Anisotropic chiral two-photon Rabi model: which of two sectors lies lower

A doublet (σz = ±1, σ₊ = σ₋† = |↑⟩⟨↓|) couples to untruncated oscillators a and b. In units of a's quantum,
H = a†a + b†b + 1.5σz + 0.2(a²σ₊ + a†²σ₋) + 0.25(b†²σ₊ + b²σ₋).
E₁ is the lowest energy among the states that H connects to |0,0,↓⟩ (no quanta in a, none in b), and E₂ the same for |0,1,↓⟩. Enclose E₂ − E₁.

Bounds are rounded outwards (lower ones down, upper ones up), and pivots are rounded down. Gaps come from the printed numbers.

First sector. a²σ₊ annihilates |0,0,↓⟩, and b†²σ₊ and a†²σ₋ alternately generate |0,0,↓⟩, |0,2,↑⟩, |2,2,↓⟩, |2,4,↑⟩, |4,4,↓⟩, …. In this chain d(n) = ⟨n|H|n⟩ and β(n) = ⟨n−1|H|n⟩², counting sites from 0.
|2j,2j,↓⟩: d(2j) = 2j + 2j − 1.5 = 4j − 1.5, β(2j) = 0.04(2j)(2j−1).
|2j,2j+2,↑⟩: d(2j+1) = 2j + (2j+2) + 1.5 = 4j + 3.5, β(2j+1) = 0.0625(2j+2)(2j+1).
Thus d = −1.5, 3.5, 2.5, 7.5, 6.5, 11.5, 10.5, 15.5, … and β = 0, 0.125, 0.08, 0.75, 0.48, 1.875, 1.2, 3.5, ….

Second sector. a²σ₊ annihilates |0,1,↓⟩, and b†²σ₊ and a†²σ₋ alternately generate |0,1,↓⟩, |0,3,↑⟩, |2,3,↓⟩, |2,5,↑⟩, |4,5,↓⟩, ….
|2j,2j+1,↓⟩: d(2j) = 2j + (2j+1) − 1.5 = 4j − 0.5, β(2j) = 0.04(2j)(2j−1).
|2j,2j+3,↑⟩: d(2j+1) = 2j + (2j+3) + 1.5 = 4j + 4.5, β(2j+1) = 0.0625(2j+3)(2j+2).
Thus d = −0.5, 4.5, 3.5, 8.5, 7.5, 12.5, 11.5, 16.5, … and β = 0, 0.375, 0.08, 1.25, 0.48, 2.625, 1.2, 4.5, ….

In the first sector, ψ = (50, −4) has Σψ² = 2516 and Σdψ² = −3750 + 56 = −3694, and the links subtract 2(200√0.125) ≥ 141.4, so ⟨H⟩ ≤ (−3694 − 141.4)/2516 ≤ −1.524. For any weight q > 0, a link can lower the energy by at most qψ(n)² + (β/q)ψ(n−1)², by a completed square. So H ≥ diag R, with R(n) = d(n) − q(n) − β(n+1)/q(n+1) and q(0) = 0. In the second sector, q(2j) = 1.25(2j) and q(2j+1) = 1.25(2j+3) give
R(2j) = 4j − 0.5 − 1.25(2j) − 0.05(2j+2) = 1.4j − 0.6,
R(2j+1) = 4j + 4.5 − 1.25(2j+3) − 0.032(2j+1) = 1.436j + 0.718.
Beyond site 3, R(n) ≥ R(4) = 2.2 ≥ x = −0.576, so there the pivots of H − x, eliminated inwards by p(n) = d(n) − x − β(n+1)/p(n+1), are at least q(n). From q(4) = 5, rounding down:
p(3): 9.076 − 0.48/5 → 8.98
p(2): 4.076 − 1.25/8.98 → 3.936
p(1): 5.076 − 0.08/3.936 → 5.055
p(0): 0.076 − 0.375/5.055 → 0.001
All are positive, so E₂ ≥ −0.576 > −1.524 ≥ E₁.

Conversely, for E₂, ψ = (50, −6) has Σψ² = 2536 and Σdψ² = −1250 + 162 = −1088, and the links subtract 2(300√0.375) ≥ 367.4, so ⟨H⟩ ≤ (−1088 − 367.4)/2536 ≤ −0.573. For E₁, q(2j) = 1.25(2j) and q(2j+1) = 1.25(2j+2) give
R(2j) = 4j − 1.5 − 1.25(2j) − 0.05(2j+1) = 1.4j − 1.55,
R(2j+1) = 4j + 3.5 − 1.25(2j+2) − 0.032(2j+1) = 1.436j + 0.968.
Beyond site 3, R(n) ≥ R(4) = 1.25 ≥ x = −1.526, and from q(4) = 5:
p(3): 9.026 − 0.48/5 → 8.93
p(2): 4.026 − 0.75/8.93 → 3.942
p(1): 5.026 − 0.08/3.942 → 5.005
p(0): 0.026 − 0.125/5.005 → 0.001
Hence 0.948 ≤ E₂ − E₁ ≤ −0.573 + 1.526 = 0.953.

With more digits, and the two gaps' sum relative to the splitting of about 0.951:
last site kept | E₁ | E₂ | both gaps/splitting | decided | time
1 | [−1.52504, −1.52487] | [−0.57437, −0.57390] | 6.7e-4 | yes | 8 ms
2 | [−1.5249784, −1.5249745] | [−0.574206, −0.574190] | 2.1e-5 | yes | 8 ms
3 | [−1.524976637, −1.524976613] | [−0.57420057, −0.57420045] | 1.5e-7 | yes | 9 ms
So 0.95077604 ≤ E₂ − E₁ ≤ 0.95077619 from the last row, against 1 without the coupling. The last row's upper states have ⟨a†a⟩ ≈ 5.16e-5, ⟨b†b⟩ ≈ 0.00998 and ⟨σz⟩ ≈ −0.990, against ⟨a†a⟩ ≈ 1.52e-4, ⟨b†b⟩ ≈ 1.03 and ⟨σz⟩ ≈ −0.971 (uncertified).

With the couplings scaled by λ:
λ | E₂ − E₁
0.25 | [0.996, 0.997]
0.5 | [0.987, 0.988]
0.75 | [0.972, 0.973]
1 | [0.950, 0.951]
1.25 | [0.923, 0.924]
1.5 | [0.891, 0.892]
2 | [0.811, 0.812]